How low can the lattice energy of rigid-ion SrFBr be, over all crystal structures?

Ions are modelled as classical hard spheres with central point charges: Sr²⁺ of radius 1.2 Å, F⁻ of radius 1.35 Å and Br⁻ of radius 1.95 Å. Two ions that don't overlap have the energy Z_i Z_j/r, with r in Å, so the unit is e²/(4πε₀ Å), about 14.4 eV. The radii only define a model, which needn't reproduce a real compound. Bound E₀, the infimum of the Ewald energy per formula unit over all periodic arrangements with the composition SrFBr, at any density and with any cell.

Bounds are rounded outwards (lower ones down, upper ones up), and the separate crystals' energies up. Gaps come from the printed bounds, as does the final percentage saved, which is rounded up.

Onsager spreads each charge over its ion's surface. By Newton's theorem no pair energy changes, and the total with the self-energies Z²/(2R) is a nonnegative field energy. So E₀ ≥ −(4/1.2 + 1/1.35 + 1/1.95)/2 ≈ −(3.3333 + 0.7407 + 0.5128)/2 ≥ −2.294. Shells of like sign may overlap, since that only lowers their repulsion. So the cations' shells can grow by δ if the anions' shrink by δ. The best δ solves 4/(1.2 + δ)² = 1/(1.35 − δ)² + 1/(1.95 − δ)², and δ = 0.41 gives E₀ ≥ −(4/1.61 + 1/0.94 + 1/1.54)/2 ≈ −(2.4845 + 1.0638 + 0.6494)/2 ≥ −2.099.

The contact distances are Sr–Sr 2.4, Sr–F 2.55, Sr–Br 3.15, F–F 2.7, F–Br 3.3, Br–Br 3.9, and the radius ratios are 0.89 and 0.62. Each structure type (or its antitype) below has its free parameters tuned within a range and is shrunk until ions touch. Only the nearest shells are listed.
type | F around Sr | Br around Sr | touching, to 0.5% | volume (Å³) | E, at most
PbFCl (c/a = 1.83) | 4 at 2.55, 8 at 4.90 | 4 at 3.15, 1 at 3.64 | Sr–F, Sr–Br, F–Br, Br–Br | 67.0 | −1.7871
half-Heusler | 4 at 3.15, 12 at 6.03 | 4 at 3.15, 12 at 6.03 | Sr–Br | 96.2 | −1.5996
The first is P4/nmm (origin choice 1) with a = 4.181 and c/a = 1.832, Sr at (0, 1/2, 0.191), F at (0, 0, 0), Br at (0, 1/2, 0.666). Separate crystals, (1/2) SrF₂ (fluorite type, −1.9759 each) + (1/2) SrBr₂ (rutile type, −1.5268 each), give −1.7513.
The PbFCl type lies 0.3119 above the better smearing bound. No shells overlap in it, so all of that is field energy.

More generally, replace each pair energy by a smooth h_ij(r) that is no larger beyond contact. If the matrix of Fourier transforms ĥ_ij(k) is positive semidefinite, the sum of h over all pairs and self-pairs is a sum of squares over k, so E₀ ≥ −[h_SrSr(0) + h_FF(0) + h_BrBr(0)]/2. A semidefinite program takes h_ij as a Gaussian-smoothed pair energy plus a polynomial in r² times a Gaussian, and interval arithmetic verifies it. Its dual is the relaxed optimum, a set of neighbour shells (uncertified, and counted only above 0.02 neighbours) that no crystal need have. Gaps are relative to the best lattice energy found.
method | F touching Sr | Br touching Sr | h_SrSr(0), h_FF(0), h_BrBr(0) | lower bound | gap | seconds (per Gaussian width)
ionic radii | – | – | 3.333, 0.741, 0.513 | −2.294 | 28% | –
shifted radii | – | – | 2.484, 1.064, 0.649 | −2.099 | 17% | –
degree 3 | 6.88 | 5.65 | 2.2312, 1.0126, 0.6324 | −1.939 | 8.5% | 1.2
degree 7 | 6.04 | 4.3 | 2.068, 1.056, 0.634 | −1.8790 | 5.1% | 1.9
degree 15 | 5.95 | 4.22 | 2.0472, 1.0627, 0.6373 | −1.8736 | 4.8% | 3.1
degree 23 | 5.94 | 4.22 | 2.045, 1.064, 0.638 | −1.8735 | 4.8% | 6.4
So −1.8735 ≤ E₀ ≤ −1.7871.

nearest shells | relaxed optimum | PbFCl type
Sr around Sr | 12.5 at 4.12, 17.9 at 6.52 | 8 at 4.16–4.18, 4 at 5.58
F around Sr | 5.94 at 2.55, 7.81 at 4.49 | 4 at 2.55, 8 at 4.90
Br around Sr | 4.22 at 3.15, 4.31 at 5.28 | 4 at 3.15, 1 at 3.64
F around F | 6.28 at 2.70, 13.4 at 4.39 | 4 at 2.96, 4 at 4.18
Br around F | 5.94 at 3.30, 9.59 at 5.05 | 4 at 3.30, 8 at 5.33
Br around Br | 8.05 at 5.70, 5.33 at 6.63 | 4 at 3.90, 4 at 4.18
Without the hard cores between like charges, the bound falls to −1.8853, and the optimum has F–F pairs at 2.49.

So forming SrFBr from the separate crystals above can save at most 7.0% of their lattice energy.